Bazley's bounds for two particles on a 3-sphere, with Rydberg-dressed repulsion

Two spin-½ fermions on the surface of a 3-sphere in ℝ⁴ have H = −½(∇₁² + ∇₂²) + V, with V = 100/(1 + r⁶) along the chord r, for unit radius. E is the second level of symmetry ³Dᵉ, whose states are functions of r times x₁y₁ − x₂y₂.

Bounds are rounded outwards (lower ones down, upper ones up). Gaps come from the printed numbers.

Write the state as f(r) times the free state with orbital momenta 0 and 2. On f, H = 4 + K + V, and means ⟨…⟩ have the weight r⁴(4 − r²)^(3/2) on [0, 2]. Here Krᵏ = ¼k(k + 8) rᵏ − k(k + 3) rᵏ⁻², so Kr² = −10 + 5r². ⟨Krᵏ⟩ = 0 gives ⟨r²⟩ = 2, ⟨r⁴⟩ = 14/3, ⟨r⁶⟩ = 12, ⟨r⁸⟩ = 33 and ⟨r¹⁰⟩ = 286/3.

K has eigenfunctions f₀ = 1 and f₁ = 1 − (1/2)r², at 0 and 5, and ⟨f₁²⟩ = ⟨1 − r² + (1/4)r⁴⟩ = 1 − 2 + 7/6 = 1/6. If P projects on the first n, Schwarz's inequality gives Bazley's V ≥ P(PV⁻¹P)⁻¹P. K plus this smaller operator is an n × n matrix with all other levels untouched, so its levels are lower bounds. V⁻¹ = (1 + r⁶)/100 needs
⟨f₀|1 + r⁶|f₀⟩ = ⟨1 + r⁶⟩ = 1 + 12 = 13
⟨f₀|1 + r⁶|f₁⟩ = ⟨1 − (1/2)r² + r⁶ − (1/2)r⁸⟩ = 1 − 1 + 12 − 33/2 = −9/2
⟨f₁|1 + r⁶|f₁⟩ = ⟨1 − r² + (1/4)r⁴ + r⁶ − r⁸ + (1/4)r¹⁰⟩ = 3.
Normalized, V⁻¹ ≈ [[0.1300, −0.1102], [−0.1102, 0.1800]], which is inverted before rounding.
For n = 2, inverting and adding K gives [[16.000, 9.798], [9.798, 16.556]], with second eigenvalue 16.278 + √(0.278² + 9.798²) ≈ 26.080. Merging all its eigenvalues, 6.476 and 26.080, with the untouched 12, 21, … leaves E − 4 ≥ 12.000.

Rayleigh–Ritz in the same functions gives upper bounds. Here are the bounds on E − 4, with gaps relative to V's shift of this level, about 12.8.
n | lower | upper | gap
2 | 12.000 | 51.664 | 310%
3 | 16.696 | 22.791 | 48%
4 | 17.750 | 17.928 | 1.4%
8 | 17.80774 | 17.80851 | 0.0060%
16 | 17.808311697 | 17.808311728 | 2.4×10⁻⁷%
32 | 17.80831172614 | 17.80831172616 | 1.6×10⁻¹⁰%
Altogether 21.80831172614 ≤ E ≤ 21.80831172616.